Exact dimer ground states of a spin-½ chain with two dimers per cell

Each cell n ∈ ℤ has spins aₙ, bₙ, cₙ and dₙ of length ½ (ħ = 1), in that order. With Tₙ = aₙ + bₙ and Uₙ = cₙ + dₙ,

H = D + λV, D = Σₙ [0.5 Tₙ² + Uₙ²], V = Σₙ [dₙ·Tₙ₊₁ + cₙ·Tₙ + dₙ·Tₙ + aₙ·Uₙ].

Singlets on these dimers have energy 0. Bracket the range −λ₋ ≤ λ ≤ λ₊ in which no state is lower.

Bounds are rounded outwards (lower ones down, upper ones up). Percentages come from the printed bounds.

If C is a spin, or a sum of spins, outside a dimer of total spin T, and has length at most ℓ, then −r T²/2 ≤ C·T ≤ ℓ T²/2, with r = 1 for ℓ = ½ and ℓ + 1 otherwise, the triplet being the worst case. H ≥ 0 as long as each dimer's term in D pays for its terms in λV.

For λ > 0, the terms of V, grouped by dimer, obey (dₙ₋₁ + cₙ + dₙ)·Tₙ ≥ −(5/2) Tₙ²/2 and aₙ·Uₙ ≥ −Uₙ²/2, so λ₊ ≥ 2/5. H is also the sum of the translates of

0.5 T₂² + U₂² + λ[d₁·T₂ + c₂·T₂ + d₂·T₂ + a₂·U₂],

which on d₁…d₂ first turns negative at |λ| = 0.8779 for total spin ½ and 1.6745 for 3/2 (and no sooner for any other), so λ₊ ≥ 0.877.

Any state with ⟨λV⟩ < 0 wins once |λ| > ⟨D⟩/|⟨V⟩|. Trial states that gained little or nothing are left out. As a product state that repeats every cell, couple a₁ with c₁ to a singlet, so that ⟨a₁·c₁⟩ = −3/4; likewise b₁ with d₁. Per cell this has ⟨D⟩ = 9/4 and ⟨V⟩ = −9/4, so λ₊ ≤ 1. The best state of a finite run, with singlets elsewhere, gives λ₊ ≤ 0.9497 on c₁…d₂ (total spin 0), 0.9443 on a₁…d₂ (0), 0.9348 on c₁…d₃ (0) and 0.9326 on a₁…d₃ (0). Matrix-product states of bond dimension χ give λ₊ ≤ 2.8393/3.0578 ≤ 0.9286 (χ = 4), 2.6033/2.8504 ≤ 0.9134 (χ = 8) and 2.5955/2.8451 ≤ 0.9123 (χ = 16). Sharing each term among its copies in a cluster, equally or optimally, gives these lower bounds on λ₊:

best cluster tried of each length | equal shares | optimized | short of 0.9123 by | time
d₁…d₂ | 0.877 | 0.877 | 3.9% | 0.03 s
d₁…a₃ | 0.877 | 0.877 | 3.9% | 0.02 s
d₁…b₃ | 0.804 | 0.881 | 3.4% | 0.03 s
a₁…d₂ | 0.825 | 0.881 | 3.4% | 0.06 s
d₁…d₃ | 0.877 | 0.898 | 1.6% | 0.08 s
d₁…a₄ | 0.877 | 0.898 | 1.6% | 0.2 s
d₁…b₄ | 0.835 | 0.899 | 1.5% | 0.7 s
a₁…d₃ | 0.861 | 0.899 | 1.5% | 3 s

So 0.899 ≤ λ₊ ≤ 0.9123. The lower bound comes from the row d₁…b₄, and the upper from the state with χ = 16, by separate certificates that are not printed.

For λ < 0, the terms of −V, grouped by dimer, obey −(dₙ₋₁ + cₙ + dₙ)·Tₙ ≥ −(3/2) Tₙ²/2 and −aₙ·Uₙ ≥ −(1/2) Uₙ²/2, so λ₋ ≥ 2/3. H is also the sum of the translates of

0.5 T₂² + U₂² + λ[d₁·T₂ + c₂·T₂ + d₂·T₂ + a₂·U₂],

which on d₁…d₂ first turns negative at |λ| = 8.7699 for total spin ½, 2.0000 for 3/2 and 1.5000 for 5/2, so λ₋ ≥ 1.5.

As a product state that repeats every cell, point a₁, b₁, c₁, d₁ up. Per cell this has ⟨D⟩ = 3 and ⟨V⟩ = 2, so λ₋ ≤ 3/2. So λ₋ = 3/2 exactly.